Casimir inequalities for a spin-(½, 1, 1, 1) Heisenberg strip with four sites, five hexagons and four octagons per cell

Each cell n ∈ ℤ has spins aₙ, bₙ, cₙ and dₙ of lengths ½, 1, 1 and 1 (ħ = 1), and

H = Σₙ [3 (aₙ·bₙ + bₙ·dₙ + cₙ·aₙ₊₁ + dₙ·cₙ₊₁) + 4 (aₙ·aₙ₊₁ + dₙ·dₙ₊₁)].

Bound the ground-state energy per cell, e, in exact rationals by adding angular momenta.

Bounds and percentage ranges are rounded outwards (lower ends down, upper ends up), but a fraction's decimal after ≈ is rounded to the nearest. The gap and percentages come from the printed bounds.

Averaged over n, let x = ⟨aₙ·bₙ + cₙ·aₙ₊₁⟩/2, y = ⟨bₙ·dₙ + dₙ·cₙ₊₁⟩/2, z = ⟨aₙ·aₙ₊₁⟩ and u = ⟨dₙ·dₙ₊₁⟩, so that e = 6x + 6y + 4z + 4u. A block here is two groups of spins, with one coupling inside each and one between them. The pairs in a group of total length A add up to [A(A + 1) − Σs(s + 1)]/2, and groups of lengths A ≥ B have a scalar product in [−B(A + 1), AB]. A block's lowest level, averaged over its images under the lattice's symmetries, is a linear inequality on the means, and a linear program combines these.

Single bonds give x ≥ −1, y ≥ −2, z ≥ −3/4 and u ≥ −2, so e ≥ −6 − 12 − 3 − 8 = −29.

Blocks of three spins:
- a₂·(c₁ + b₂) ≥ −½×(2 + 1), so x ≥ −3/4 (the last optimum had −1).
- a₁·(b₁ + a₂) ≥ −½×(3/2 + 1), so x + z ≥ −5/4 (was −7/4).
- d₁·(b₁ + c₂) ≥ −1×(2 + 1), so y ≥ −3/2 (was −2).
- d₂·(d₁ + b₂) ≥ −1×(2 + 1), so y + u ≥ −3 (was −4).
Then e = 2x + 4(x + z) + 2y + 4(y + u) ≥ −3/2 − 5 − 3 − 12 = −43/2 = −21.5. An optimal point is x = −3/4, y = −3/2, z = −1/2, u = −3/2.

Blocks of four spins:
- a₂·(a₁ + c₁ + b₂) ≥ −½×(5/2 + 1), so 2x + z ≥ −7/4 (was −2).
- a₂·(a₁ + c₁ + a₃) ≥ −½×(2 + 1), so x + 2z ≥ −3/2 (was −7/4).
- d₁·(b₁ + c₂ + d₂) ≥ −1×(3 + 1), so 2y + u ≥ −4 (was −9/2).
- d₂·(d₁ + b₂ + d₃) ≥ −1×(3 + 1), so y + 2u ≥ −4 (was −9/2).
Then e = (8/3)(2x + z) + (2/3)(x + 2z) + (8/3)(2y + u) + (2/3)(y + 2u) ≥ −14/3 − 1 − 32/3 − 8/3 = −19. An optimal point is x = −2/3, y = −4/3, z = −5/12, u = −4/3.

Blocks of five spins:
- a₂·(a₁ + c₁ + b₂ + a₃) ≥ −½×(3 + 1), so x + z ≥ −1 (was −13/12).
- d₂·(d₁ + b₂ + c₃ + d₃) ≥ −1×(4 + 1), so y + u ≥ −5/2 (was −8/3).
Then e = 2(x + z) + 2(2x + z) + 2(y + u) + 2(2y + u) ≥ −2 − 7/2 − 5 − 8 = −37/2 = −18.5. An optimal point is x = −3/4, y = −3/2, z = −1/4, u = −1. Such blocks of six gain nothing in x, y, z and u alone.

All two-group blocks of up to six among nine consecutive spins (ordered a₁, b₁, c₁, d₁, a₂, …), with 21 unknowns, stay at −37/2.

From above, take products of blocks in which two groups at full length are coupled to their least total spin. The projection theorem gives the moments, and a bond between blocks has their product. Periods of 1 and 2 cells were searched.
- Single spins, repeated every two cells: point a₁, c₁, d₁, b₂ up and b₁, a₂, c₂, d₂ down. Then x = −1/2, y = −1, z = −1/4 and u = −1, so e ≤ −14.
- Pairs: nothing lower was found.
- Up to five spins, repeated every two cells: couple a₁ + c₁ + b₂ (spin 5/2) with a₂ to total spin 2, pointing up, so that, for example, ⟨a₁·a₂⟩ = −7/20, ⟨c₁·a₂⟩ = −7/10, ⟨aᶻ₁⟩ = 7/15, ⟨cᶻ₁⟩ = 14/15 and ⟨aᶻ₂⟩ = −1/3; couple b₁ + c₂ + d₂ (spin 3) with d₁ to total spin 2, pointing down, so that, for example, ⟨b₁·d₁⟩ = −4/3, ⟨bᶻ₁⟩ = −8/9 and ⟨dᶻ₁⟩ = 2/3. Then x = (−2×56/135 − 2×7/10)/4 = −301/540, y = (−2×4/3 − 2×112/135)/4 = −146/135, z = (−7/20 − 7/45)/2 = −91/360 and u = (−4/3 − 16/27)/2 = −26/27, so e ≤ −1984/135 ≈ −14.6963.

Numerically, weighted clusters of 9 spins certify e ≥ −18.159 (0.2 s for the best cluster tried), and a matrix-product state of bond dimension 32 certifies e ≤ −17.071 (1 s). The gap between the rational bounds −37/2 and −1984/135 is 3.80, about 22% of |e| ≈ 17.071. By the numerical bounds, the rational lower bound's own error is 8 to 38% of that gap.

The matrix-product state has x = −0.6599, y = −1.2645, z = −0.2810 and u = −1.1003 (uncertified). Its excess over −37/2, which includes its own error, is the sum of each inequality's slack times its multiplier:

inequality | slack | multiplier | product
x + z ≥ −1 | 0.0591 | 2 | 0.1182
2x + z ≥ −7/4 | 0.1492 | 2 | 0.2984
y + u ≥ −5/2 | 0.1352 | 2 | 0.2704
2y + u ≥ −4 | 0.3707 | 2 | 0.7414

These products, from the rounded means, add up to 1.4284.

With coupling J on the z and u bonds, e = 6x + 6y + Jz + Ju. The inequalities above give:

J | optimal x, y, z, u | e ≥
0 to 6 | −3/4, −3/2, −1/4, −1 | −27/2 − (5/4)J
6 to 12 | −1/2, −1, −1/2, −3/2 | −9 − 2J